20 free fermions in a polyomino of 16 squares

· A B C ·
· D E F G
H I J · ·
K L M · ·
N O P · ·

A to P are unit squares. Spinless fermions fill the lowest 20 levels λₙ of the continuum −∇² in their union, which has hard walls. Bound each level and the total energy. Which level is sin πx sin πy?

Bounds are rounded outwards (lower ones down, upper ones up). Gaps and percentages come from the printed bounds.

With area 16, the Li–Yau bound on the sum is 2π×20²/16 ≥ 157.0. Cutting the region into rectangles, and freeing each side that isn't entirely wall, lowers every level. A rectangle's levels are π² times the sum of (half-waves/length)² along x and y:

piece | size | hard on | levels/π²
ABCDEF | 3×2 | left, top | (1/6)² + (1/4)² = 13/144; (1/2)² + (1/4)² = 5/16; (1/6)² + (3/4)² = 85/144; (5/6)² + (1/4)² = 109/144; (1/2)² + (3/4)² = 13/16; (5/6)² + (3/4)² = 181/144; (7/6)² + (1/4)² = 205/144; (1/6)² + (5/4)² = 229/144; too high: (1/2)² + (5/4)² = 29/16
G | 1×1 | right, bottom, top | (1/2)² + 1 = 5/4; too high: (3/2)² + 1 = 13/4
HIJKLMNOP | 3×3 | left, right, bottom | (1/3)² + (1/6)² = 5/36; (1/3)² + (1/2)² = 13/36; (2/3)² + (1/6)² = 17/36; (2/3)² + (1/2)² = 25/36; (1/3)² + (5/6)² = 29/36; 1 + (1/6)² = 37/36; (2/3)² + (5/6)² = 41/36; 1 + (1/2)² = 5/4; (1/3)² + (7/6)² = 53/36; 1 + (5/6)² = 61/36; (2/3)² + (7/6)² = 65/36; (4/3)² + (1/6)² = 65/36; too high: (4/3)² + (1/2)² = 73/36

Hard partitions raise every level:

piece | size | levels/π²
ABCDEF | 3×2 | (1/3)² + (1/2)² = 13/36; (2/3)² + (1/2)² = 25/36; (1/3)² + 1 = 10/9; 1 + (1/2)² = 5/4; (2/3)² + 1 = 13/9; 1 + 1 = 2; (4/3)² + (1/2)² = 73/36; too high: (1/3)² + (3/2)² = 85/36
G | 1×1 | 1 + 1 = 2; too high: 1 + 2² = 5
HIJKLMNOP | 3×3 | (1/3)² + (1/3)² = 2/9; (1/3)² + (2/3)² = 5/9; (2/3)² + (1/3)² = 5/9; (2/3)² + (2/3)² = 8/9; (1/3)² + 1 = 10/9; 1 + (1/3)² = 10/9; (2/3)² + 1 = 13/9; 1 + (2/3)² = 13/9; (1/3)² + (4/3)² = 17/9; (4/3)² + (1/3)² = 17/9; 1 + 1 = 2; (2/3)² + (4/3)² = 20/9; (4/3)² + (2/3)² = 20/9; too high: 1 + (4/3)² = 25/9

Crouzeix–Raviart levels μₙ on triangles of diameter at most h give 1/λₙ ≤ 1/μₙ + (0.1893h)² (Liu). This proves λ₂₃ ≥ 22.6, which lets the Lehmann–Goerisch method turn 22 piecewise polynomial Ritz functions into lower bounds. Level by level, there are four lower bounds and two upper ones:

n | ≥ cut | ≥ enclosing 5×5 box | ≥ Liu | ≥ Lehmann | ≤ Ritz | ≤ partitioned
1 | 0.89 | 0.78 | 1.83 | 1.8495 | 1.8496 | 2.20
2 | 1.37 | 1.97 | 2.78 | 2.8041 | 2.8042 | 3.57
3 | 3.08 | 1.97 | 4.55 | 4.5814 | 4.5815 | 5.49
4 | 3.56 | 3.15 | 5.38 | 5.4115 | 5.4116 | 5.49
5 | 4.66 | 3.94 | 6.18 | 6.2303 | 6.2305 | 6.86
6 | 5.82 | 3.94 | 7.42 | 7.4854 | 7.4855 | 8.78
7 | 6.85 | 5.13 | 8.77 | 8.8634 | 8.8635 | 10.97
8 | 7.47 | 5.13 | 9.93 | 10.0493 | 10.0494 | 10.97
9 | 7.95 | 6.71 | 10.52 | 10.6475 | 10.6476 | 10.97
10 | 8.01 | 6.71 | 10.90 | 11.0054 | 11.0056 | 12.34
11 | 10.14 | 7.10 | 12.18 | 12.3247 | 12.3249 | 14.26
12 | 11.24 | 7.89 | 13.06 | 13.2354 | 13.2355 | 14.26
13 | 12.33 | 7.89 | 13.91 | 14.0935 | 14.0937 | 14.26
14 | 12.33 | 9.86 | 14.60 | 14.8177 | 14.8179 | 18.65
15 | 12.40 | 9.86 | 16.11 | 16.3579 | 16.3584 | 18.65
16 | 14.05 | 10.26 | 16.54 | 16.8123 | 16.8126 | 19.74
17 | 14.53 | 10.26 | 18.23 | 18.4946 | 18.4963 | 19.74
18 | 15.69 | 11.44 | 19.16 | 19.5079 | 19.5092 | 19.74
19 | 16.72 | 11.44 | 19.35 | 19.7391 | 19.7393 | 20.02
20 | 17.82 | 12.63 | 19.65 | 19.9866 | 19.9892 | 21.94

Below, bracketing sums the cut and partitioned columns, and the finer Liu row and the last row sum theirs. The other rows are separate runs. Rows with a polynomial degree use Lehmann–Goerisch and Ritz, on meshes that are plain or graded towards the re-entrant corners. Liu's totals are compared with the last upper bound.

method | size | total ≥ | total ≤ | gap/upper | time
bracketing | 3 and 3 pieces | 186 | 259 | 28% | –
Liu, h = 0.50 | 364 edges | 193.4 | – | 17% | 50 ms
Liu, h = 0.13 | 6064 edges | 231.0 | – | 1.4% | 0.8 s
degree 2 | 109 functions | no bound, as Ritz value 22 is 25.26 | 251.9 | – | 10 ms
degree 3 | 259 functions | 223 | 236 | 5.5% | 40 ms
degree 3, graded | 565 functions | 226.8 | 235.1 | 3.5% | 50 ms
degree 5, graded | 2491 functions | 234.2975 | 234.3060 | 0.0036% | 0.2 s

The function sin πx sin πy vanishes on every grid line, so 2π² = 19.739… is an exact level. Only the enclosure of λ₁₉ contains it, so it is that level, and simple. It has 16 nodal domains, where Courant's theorem allows 19.